Weighted cluster bounds for the Hubbard model on a chain with four-rings and four sites per cell at n = 1

Spin-½ electrons move on an infinite one-dimensional lattice with sites A, B, C and D in each cell. Each cell's bonds, with the far end's cell offset in brackets, are of four types:
  α: A–B, C–D
  β: A–C
  γ: B–D
  δ: D–B(1)
Coordination numbers are 2 for A and C, and 3 for B and D.

  H = −Σ_bonds t T_ij + Σ_sites (U/2) q_i²,

with T_ij = Σ_σ (c†_iσ c_jσ + h.c.) and q_i = n_i − 1. Here t = 1 and U = 4. There is n = 1 electron per site, and e is the ground-state energy per site. How well do clusters of 2 to 8 sites, and stars, bound e from below?

Bounds are rounded outwards (lower ones down, upper ones up), and levels are rounded down unless marked “about”. Unless stated otherwise, gaps and percentages come from the printed numbers.

Single bonds. Sharing each site's terms equally among its bonds writes H as a sum of two-site operators h.
  α, 2 per cell (1 = A, 2 = B): h = −T_12 + q_1² + (2/3) q_2². With N = 0 to 4 electrons the lowest levels are 5/3, 5/6 − (1/6)√37 ≥ −0.1805, −4/3, 5/6 − (1/6)√37 ≥ −0.1805 and 5/3.
  β, 1 per cell (1 = A, 2 = C): h = −T_12 + (q_1² + q_2²). The levels are 2, 0, 1 − √5 ≥ −1.2361, 0 and 2.
  γ, 1 per cell (1 = B, 2 = D): h = −T_12 + (2/3)(q_1² + q_2²). The levels are 4/3, −1/3, 2/3 − (2/3)√10 ≥ −1.4416, −1/3 and 4/3.
  δ, 1 per cell (1 = D, 2 = B): the same h as γ.
The minima add, so e ≥ [2 × (−1.3334) − 1.2361 − 1.4416 − 1.4416]/4 ≥ −1.6966.

Stars. Give each site its own terms and half of each of its bonds. Its neighbours then enter through a single orbital 2, with hopping ½√(Σt²).
  A and C: Σt² = 2 × 1², so h = −√0.5 T_12 + 2 q_1², with lowest levels 2, 1 − 0.5√6 ≥ −0.2248, 1 − √3 ≥ −0.7321, 1 − 0.5√6 ≥ −0.2248 and 2 for N = 0 to 4.
  B and D: Σt² = 3 × 1², so h = −√0.75 T_12 + 2 q_1², with lowest levels 2, 1 − 0.5√7 ≥ −0.3229, −1, 1 − 0.5√7 ≥ −0.3229 and 2 for N = 0 to 4.
So e ≥ [2 × (−0.7321) + 2 × (−1.0000)]/4 ≥ −0.8661.

Upper bounds come from trial states. Uncorrelated sites, filled at random so as to minimize just the on-site terms, have energy 0. A Hartree–Fock state (local spins up to 0.41, hardly any net spin) gives e ≤ −0.5439. Matrix-product states of bond dimension 16, 40 and 100 give e ≤ −0.6146, −0.6276 and −0.6278. A gap is the distance from a lower bound to −0.6278, relative to the energy 0.6278 gained over the uncorrelated sites.

Anderson's clusters. Averaging a ground state over the lattice's symmetries keeps its energy and gives equivalent terms equal means. The equivalent sites are A ~ C and B ~ D. So if a cluster operator h has the same total coefficient, for each type of term, as one cell of H, then 4e = ⟨h⟩, which is at least the lowest level λ of h over all sectors of particle number and Sᶻ. Particle–hole symmetry makes a chemical potential unnecessary. A cluster's means refer to the lowest state of h, or to a mixture if there are several. Several clusters (I, II, …) may share h, and then their λ add. In equal sharing, each of them counts once for every symmetric copy that it has per cell. The table gives the lower bound on e when each total is shared equally, and when the shares are optimized. Sites are named by position, so B1 is site B of cell 1.
row | sites | shape | bonds | largest sector | equal weights | optimized | gap | seconds
(a) | A0 B0 C0; B0 D0 B1; A0 B0 D0 | path; path; path | 1α 1β; 1γ 1δ; 1α 1γ | 9 | −1.1764 | −1.0461 | 67% | 0.2
(b) | B0 C0 D0 B1; A0 B0 C0 D0 | star; 4-ring | 1α 1γ 1δ; 2α 1β 1γ | 36 | −0.8903 | −0.7522 | 20% | 0.3
(c) | A0 B0 C0 D0 B1 | 4-ring, one dangling site | 2α 1β 1γ 1δ | 100 | −0.7561 | −0.6957 | 11% | 0.2
(d) | A0 B0 C0 D0 A1 B1 | 4-ring, two dangling sites | 3α 1β 1γ 1δ | 400 | −0.8118 | −0.6916 | 10% | 0.5
(e) | D0 A1 B1 C1 D1 B2 | 4-ring, two dangling sites | 2α 1β 1γ 2δ | 400 | −0.7264 | −0.6726 | 7.1% | 0.3
(f) | A0 B0 C0 D0 A1 B1 C1 | 4-ring, three dangling sites | 3α 2β 1γ 1δ | 1225 | −0.7663 | −0.6894 | 9.8% | 2
(g) | A0 B0 C0 D0 A1 B1 D1 | 4-ring, three dangling sites | 3α 1β 2γ 1δ | 1225 | −0.7907 | −0.6711 | 6.9% | 2
(h) | A0 B0 C0 D0 A1 B1 C1 D1 | two 4-rings | 4α 2β 2γ 1δ | 4900 | −0.7328 | −0.6545 | 4.3% | 10
With equal weights (d), (f), (g) and (h) each lose to some smaller cluster. Optimized, (c) with 5 sites beats every equal-weight row.

Number the sites as listed, from 1. Row (a) has bonds α 12, β 13 in I, γ 12, δ 23 in II and α 12, γ 23 in III. Its optimized weights round to
  h on I = −1.51 T_12 − T_13 + 3.68 q_1² − 0.08 q_3² + 0.61 q_2².
  h on II = −0.67 T_12 − T_23 − 0.07 q_1² + 2.04 q_2² + 0.54 q_3².
  h on III = −0.49 T_12 − 0.33 T_23 + 0.4 q_1² + 0.92 q_2² − 0.04 q_3².
With 0, 1, 2, … electrons the lowest levels are about 4.21, −0.28, −2.053, −2.050, −2.053, −0.28, 4.21 on I; 2.51, −0.16, −1.440, −1.439, −1.440, −0.16, 2.51 on II; 1.28, 0.003, −0.692, −0.695, −0.692, 0.003, 1.28 on III. The proved minima give e ≥ [−2.0527 − 1.4401 − 0.6952]/4 = −1.0470. A separate certificate, not shown, has less rounded coefficients, and its own minima over all particle numbers give −1.0461.

Row (d) has bonds α 12 34 56, β 13, γ 24, δ 46. Its optimized weights round to
  h = −0.63 T_12 − 1.3 T_34 − 0.07 T_56 − T_13 − T_24 − T_46 + 1.89 q_1² + 2.13 q_3² − 0.02 q_5² + 0.08 q_2² + 3.53 q_4² + 0.39 q_6².
The levels are about 8.00, 3.23, −0.17, −1.77, −2.61, −2.770, −2.766, −2.770, −2.61, −1.77, −0.17, 3.23, 8.00. The proved minimum gives e ≥ −2.7704/4 = −0.6926. A separate certificate with less rounded coefficients gives −0.6916.

Row (e) has bonds α 23 45, β 24, γ 35, δ 13 56. Its optimized weights round to
  h = −2(T_23 + T_45)/2 − T_24 − T_35 − (T_13 + T_56)/2 + 4(q_2² + q_4²)/2 − 0.11(q_1² + q_6²)/2 + 4.11(q_3² + q_5²)/2.
The levels are about 8.00, 3.94, 0.46, −0.99, −2.43, −2.53, −2.690, −2.53, −2.43, −0.99, 0.46, 3.94, 8.00. The proved minimum gives e ≥ −2.6904/4 = −0.6726.

Row (g) has bonds α 12 34 56, β 13, γ 24 67, δ 46. In its certificate, h is the sum over rows of the coefficient times the average of the operators.
operators | equal share | mean at equal shares (uncertified) | optimized coefficient, rounded
T_ij on α bonds, total −2:
  T_12 | 1/3 | 0.70 | −0.63
  T_34 | 1/3 | 0.51 | −1.13
  T_56 | 1/3 | 0.80 | −0.24
T_ij on γ bonds, total −1:
  T_24 | 1/2 | 0.54 | −0.72
  T_67 | 1/2 | 0.61 | −0.28
q_i² on A and C, total 4:
  q_1² | 1/3 | 0.25 | 1.95
  q_3² | 1/3 | 0.23 | 1.98
  q_5² | 1/3 | 0.10 | 0.07
q_i² on B and D, total 4:
  q_2² | 1/4 | 0.12 | 0.04
  q_4² | 1/4 | 0.29 | 2.59
  q_6² | 1/4 | 0.32 | 1.37
  q_7² | 1/4 | 0.06 | 0
The terms that leave no choice add −T_13 − T_46.
The levels are about 8.00, 3.98, 0.77, −1.07, −2.37, −2.53, −2.665, −2.684, −2.665, −2.53, −2.37, −1.07, 0.77, 3.98, 8.00. The proved minimum gives e ≥ −2.6844/4 = −0.6711. Equal weights let ⟨T_56⟩ exceed ⟨T_34⟩ by 0.29, and the optimum brings both to about 0.66.

Reweighting (g) gains 0.1196, or 73% of its gap at equal weights. By the unrounded bounds of separate runs, reweighting only q_i² gives 78% of that gain and only T_ij gives 5%.

The gap 0.0433 of (g) splits among the terms of H by the difference of their uncertified means:
term | coefficient per site | mean in the bound | in the best trial state | part of the gap
T_ij on α bonds | −0.5 | 0.660 | 0.682 | −0.011
T_ij on β bonds | −0.25 | 1.038 | 1.098 | −0.015
T_ij on γ bonds | −0.25 | 0.831 | 0.582 | 0.062
T_ij on δ bonds | −0.25 | 1.103 | 1.102 | 0.0003
q_i² on A and C | 1 | 0.169 | 0.183 | 0.014
q_i² on B and D | 1 | 0.232 | 0.225 | −0.007

Result: −0.6545 ≤ e ≤ −0.6278, a gap of 4.3%. The lower bound comes from row (h), by a separate certificate that is not shown. The best mean-field energy found, −0.5439, is too high by 0.0839 to 0.1106.